Necessary and sufficient conditions for the well r e^(−r) + 12r e^(−3r) to bind

In the continuum in three dimensions, H = −∇² − g v(r) (ħ = 1, mass ½), with v(r) = r e^(−r) + 12r e^(−3r). For angular momenta ℓ = 0, 1, 2, 5, 6, 7 and 10, bound the coupling at which the first bound state appears.

Bounds and their coefficients are rounded outwards (lower bounds down, sufficient couplings up). The table of lower bounds and the errors come from the printed numbers.

With t = ln r and λ = ℓ + ½, a sector binds exactly when some w(t), which stands for √r times the radial function, has ∫(w′² + λ²w²) dt < g∫q w² dt, where q = r²v. Hölder's inequality and the sharp Sobolev inequality on the line then require g^p I(p) ≥ C(2λ)^(2p−1), with I(p) = ∫q^p dt and C = p^p Γ(p)²/((p − 1)^(p−1) Γ(2p)) (Glaser–Martin–Grosse–Thirring). p = 1 is Bargmann's condition.

I(1) = ∫ [r²e^(−r) + 12r²e^(−3r)] dr = 2 + 8/9 = 26/9 ≈ 2.88889, so g ≥ 9λ/13
I(5/4) = ∫ r^(3/2) (r e^(−r) + 12r e^(−3r))^(5/4) dr ≈ 2.84153, so g ≥ 1.1182λ^(6/5)
I(3/2) = ∫ r²(r e^(−r) + 12r e^(−3r))^(3/2) dr ≈ 2.84526, so g ≥ 1.2718λ^(4/3)
I(2) = ∫ [r⁵e^(−2r) + 24r⁵e^(−4r) + 144r⁵e^(−6r)] dr = 15/8 + 45/64 + 10/27 = 5095/1728 ≈ 2.94850, so g ≥ 1.3449λ^(3/2)
I(3) = ∫ [r⁸e^(−3r) + 36r⁸e^(−5r) + 432r⁸e^(−7r) + 1728r⁸e^(−9r)] dr = 4480/2187 + 290304/390625 + 2488320/5764801 + 286720/1594323 ≈ 3.40312, so g ≥ 1.2837λ^(5/3)
I(4) = ∫ [r¹¹e^(−4r) + 48r¹¹e^(−6r) + 864r¹¹e^(−8r) + 6912r¹¹e^(−10r) + 20736r¹¹e^(−12r)] dr = 155925/65536 + 1925/2187 + 4209975/8388608 + 2694384/9765625 + 1925/20736 ≈ 4.13003, so g ≥ 1.2036λ^(7/4)
I(6) = ∫ [r¹⁷e^(−6r) + 72r¹⁷e^(−8r) + 2160r¹⁷e^(−10r) + 34560r¹⁷e^(−12r) + 311040r¹⁷e^(−14r) + 1492992r¹⁷e^(−16r) + 2985984r¹⁷e^(−18r)] dr ≈ 6.55247, so g ≥ 1.0906λ^(11/6)
p → ∞ is Hardy's bound. q peaks at r ≈ 2.74, where dq/dr = −r²(r − 3)e^(−r) − 36r²(r − 1)e^(−3r) vanishes, and q ≤ 1.3948 gives g ≥ 0.71694λ².

The resulting lower bounds on g are:
ℓ | p = 1 | 5/4 | 3/2 | 2 | 3 | 4 | 6 | ∞
0 | 0.346 | 0.486 | 0.5047 | 0.475 | 0.404 | 0.357 | 0.306 | 0.179
1 | 1.03 | 1.81 | 2.18 | 2.470 | 2.523 | 2.44 | 2.29 | 1.61
2 | 1.73 | 3.35 | 4.31 | 5.31 | 5.91 | 5.982 | 5.85 | 4.48
5 | 3.80 | 8.64 | 12.3 | 17.3 | 21.9 | 23.7 | 24.83 | 21.6
6 | 4.50 | 10.5 | 15.4 | 22.2 | 29.0 | 31.8 | 33.72 | 30.2
7 | 5.19 | 12.5 | 18.6 | 27.6 | 36.8 | 40.9 | 43.8 | 40.3
10 | 7.26 | 18.7 | 29.2 | 45.7 | 64.6 | 73.7 | 81.2 | 79.0

Martin's s-wave condition is g² ∫v dr ∫r²v dr ≥ 1. Here ∫v dr = 1 + 4/3 = 7/3 ≈ 2.33333 and ∫r²v dr = 6 + 8/9 = 62/9 ≈ 6.88889, so g ≥ 0.249.

Any trial w gives a sufficient coupling, the left side's integral over the right's. Calogero's has a kink at r = R, and the Sobolev optimizers are smooth.
ℓ = 0: √min(r/R, R/r) with R = 2.1 gives 1/1.6655, or 0.601. √sech(ln(r/2)) gives (3π/8)/2.31248, or 0.50946.
ℓ = 1: min(r/R, R/r)^(3/2) with R = 2.4 gives 3/0.82158, or 3.66. sech²(3 ln(r/2.1)/4) gives (24/5)/1.86817, or 2.570.
ℓ = 2: min(r/R, R/r)^(5/2) with R = 2.5 gives 5/0.52878, or 9.46. sech³(5 ln(r/2.2)/6) gives (64/7)/1.51527, or 6.034.
ℓ = 5: min(r/R, R/r)^(11/2) with R = 2.6 gives 11/0.25024, or 44.0. sech⁸(11 ln(r/2.3)/16) gives (32768/1105)/1.17944, or 25.143.
ℓ = 6: min(r/R, R/r)^(13/2) with R = 2.7 gives 13/0.21259, or 61.2. sech⁸(13 ln(r/2.4)/16) gives (32768/935)/1.02129, or 34.316.
ℓ = 7: min(r/R, R/r)^(15/2) with R = 2.7 gives 15/0.18466, or 81.3. sech⁸(15 ln(r/2.5)/16) gives (98304/2431)/0.898483, or 45.007.
ℓ = 10: min(r/R, R/r)^(21/2) with R = 2.7 gives 21/0.13234, or 158.7. sech⁸(21 ln(r/2.6)/16) gives (688128/12155)/0.657324, or 86.13.

A validated node count gives the true thresholds, and relative errors are measured from the middle of its interval. The table has them for the better upper bound and for the best finite p above. Its last columns share out the latter's loss, unless that is negligible, between the two inequalities, in the true state (uncertified).
ℓ | between | upper bound's error | p | its error | Hölder's share | Sobolev's
0 | 0.508738 and 0.508739 | 0.14% | 3/2 | 0.79% | 86% | 14%
1 | 2.5543 and 2.5544 | 0.61% | 3 | 1.2% | 72% | 28%
2 | 6.0194 and 6.0195 | 0.24% | 4 | 0.62% | 74% | 26%
5 | 25.0449 and 25.0450 | 0.39% | 6 | 0.86% | 59% | 41%
6 | 34.2668 and 34.2669 | 0.14% | 6 | 1.6% | 55% | 45%
7 | 44.9276 and 44.9277 | 0.18% | 6 | 2.5% | 54% | 46%
10 | 85.534 and 85.535 | 0.70% | 6 | 5.1% | 54% | 46%